Temple's bound for Be₂HeH₆¹⁵⁺ as a piece of the square lattice

Nuclei 1–9, of charges 1, 1, 4, 2, 1, 4, 1, 1, 1, are fixed in the xy plane at (0,1), (1,0), (1,1), (1,2), (2,0), (2,2), (2,3), (3,1) and (3,2), in units of 0.6. An electron in ℝ³, at distances r₁, …, r₉ from them, has H = −½Δ − 1/r₁ − 1/r₂ − 4/r₃ − 2/r₄ − 1/r₅ − 4/r₆ − 1/r₇ − 1/r₈ − 1/r₉ in atomic units. We enclose its ground energy E from a trial function's mean ⟨H⟩ and variance σ².

Bounds are rounded outwards (lower ones down, upper ones up), and gaps come from the printed numbers. Each basis's ⟨H⟩ and Eckart's numerator are rounded up, and ρ and Eckart's denominator down.

The point group C₂v makes the sites within {1,7}, {2,9}, {3,6} and {5,8} equivalent. The distances, which the sums use unrounded, are
site | to 1,7 | to 2,9 | to 3,6 | to 4 | to 5,8 | others' charge/distance, summed | ⟨H⟩ in its 1s orbital
1 | 1.70 | 0.849, 1.90 | 0.6, 1.34 | 0.849 | 1.34, 1.8 | 15.6 | −11.0
2 | 0.849, 1.90 | 1.70 | 0.6, 1.34 | 1.2 | 0.6, 1.34 | 16.0 | −11.1
3 | 0.6, 1.34 | 0.6, 1.34 | 0.849 | 0.6 | 0.849, 1.2 | 14.9 | −22.7
4 | 0.849 (×2) | 1.2 (×2) | 0.6 (×2) | – | 1.34 (×2) | 18.8 | −17.9
5 | 1.34, 1.8 | 0.6, 1.34 | 0.849, 1.2 | 1.34 | 0.849 | 14.4 | −10.9

The ground state has no node, so the group leaves it unchanged, and all trial functions below are invariant too. If ρ is at most the next level of that symmetry, then ⟨(H−E)(H−ρ)⟩ ≥ 0, so E ≥ ⟨H⟩ − σ²/(ρ − ⟨H⟩) once ⟨H⟩ < ρ. Birman–Schwinger with N Sturmian shells on each of the 9 sites and a bounded tail certifies these floors under the first three such levels:
N | lowest | second | third | time
2 | −32.7 | −23.5 | −20.3 | 20 ms
4 | −25.3 | −17.0 | −14.9 | 30 ms
6 | −24.5 | −16.3 | −13.9 | 70 ms
8 | −24.3 | −16.2 | −13.7 | 0.3 s
11 | −24.20 | −16.14 | −13.64 | 2.3 s
So take ρ = −16.2.

As a first trial function u, add up
−e^(−2rᵢ²) for i = 1,7;
−e^(−2rᵢ²) for i = 2,9;
4e^(−2rᵢ²) + 10e^(−15rᵢ²) for i = 3,6;
4e^(−15r₄²).
With T = −½Δ and V = T − H, normalized u has ⟨T⟩ = 7.01, ⟨V⟩ = 30.33, ‖Tu‖² = 168.3, 2⟨Tu,Vu⟩ = 642.1 and ⟨V²⟩ = 1106.0. So ⟨H⟩ is in [−23.33, −23.32] and σ² = ‖Hu‖² − ⟨H⟩² ≈ 168.3 − 642.1 + 1106.0 − 544.0, from unrounded integrals, is at most 88.2, which gives E ≥ −23.33 − 88.2/7.12 ≥ −35.8.

Now give each site Gaussians with exponents 0.4×2.5ʲ, j = 0–31 for s, 1–10 for p, 1–6 for d and 2–4 for f, and keep their combinations of that symmetry; the interval integrals take 32 s. Temple uses the Ritz vector, and Lehmann's bound is Temple's maximized over the basis, which grows in j or in angular momentum, whichever gives the smaller σ². The split is the percentage of σ² within 0.03 of a site, from 0.03 to 0.3, and beyond 0.3 (uncertified).
basis | size | ⟨H⟩ | σ² ≤ | split | Temple | Lehmann | its gap/(−E)
s, j≤3 | 20 | −23.33 | 69.4 | 38/53/9 | −33.1 | −29.9 | 27%
s, j≤6 | 35 | −23.96 | 47.2 | 81/14/5 | −30.1 | −27.8 | 16%
s, j≤10 | 55 | −23.98 | 12.3 | 70/13/17 | −25.6 | −25.4 | 5.9%
s, j≤15 | 80 | −23.981 | 4.58 | 21/33/46 | −24.57 | −24.45 | 1.9%
sp, j≤15 | 170 | −24.139 | 1.22 | 72/11/17 | −24.30 | −24.28 | 0.58%
sp, j≤20 | 195 | −24.1391 | 0.432 | 22/31/47 | −24.194 | −24.186 | 0.19%
spd, j≤20 | 279 | −24.1453 | 0.106 | 84/5/11 | −24.159 | −24.159 | 0.057%
spd, j≤25 | 304 | −24.14533 | 0.0257 | 36/20/44 | −24.1486 | −24.1484 | 0.013%
spdf, j≤25 | 358 | −24.14550 | 0.0116 | 79/7/14 | −24.1470 | −24.1469 | 0.0058%
spdf, j≤31 | 388 | −24.145505 | 0.00309 | 22/26/52 | −24.14590 | −24.14584 | 0.0014%
In the last row Temple's bound is 0.00309/7.95 ≈ 0.00039 under ⟨H⟩, and beats the Sturmian floor −24.20.

Raising the top exponent from 3.6×10⁷ to 3.6×10⁹ divides σ² by 4.1 and lifts Temple's bound by 0.010, while the unrounded ⟨H⟩ moves by less than 10⁻⁹. A missing cusp costs variance in proportion to (charge × ψ)² at the site. The best ψ has |ψ| = 0.22 at {1,7}, |ψ| = 0.21 at {2,9}, |ψ| = 3.0 at {3,6}, |ψ| = 1.2 at {4} and |ψ| = 0.094 at {5,8}, which, counting every site, predicts shares of <1%, <1%, 98%, 2% and <1%; within 0.03 of the sites, the row spd, j≤20 has <1%, <1%, 98%, 2% and <1%. In the row s, j≤6, Lehmann's vector cuts Temple's error, measured from −24.145505, 1.6-fold although only 86% of it is the wanted state; 3% is the last row's second Ritz state, at −16.1.

Leaving out some of the 388 functions moves the two unrounded bounds as follows:
left out | ⟨H⟩ rises by | Lehmann falls by
j>10 | 8.3×10⁻⁵ | 0.76
exponents up to 1 | 4.3×10⁻⁵ | 0.00011
p | 0.0041 | 0.035
d | 0.0031 | 0.016
f | 0.00018 | 0.0014
those on {1,7} | 0.00049 | 0.0071
those on {2,9} | 0.00037 | 0.0043
those on {3,6} | 0.70 | 2.2
those on {4} | 0.019 | 0.029
those on {5,8} | 0.00012 | 0.00097

With ρ = −23.5 from N = 2, Temple's last gap would be 0.0048 in place of 0.00039. Ignoring symmetry, ρ couldn't exceed the first excited level, about −21.22 (uncertified), which would widen the gap at least 2.7-fold. Lehmann's method with two levels under ρ = −13.7 gives E ≥ −24.14576. Its floor for the second level of this symmetry, with the second Ritz value, puts that level in [−16.11803, −16.11742], which is [8.02747, 8.02834] above E. By Eckart's inequality, at most (⟨H⟩ − E)/(ρ − E) ≤ 0.00026/7.94 ≤ 3.3×10⁻⁵ of the last Ritz vector's squared norm lies outside the true state. Altogether −24.14576 ≤ E ≤ −24.145505.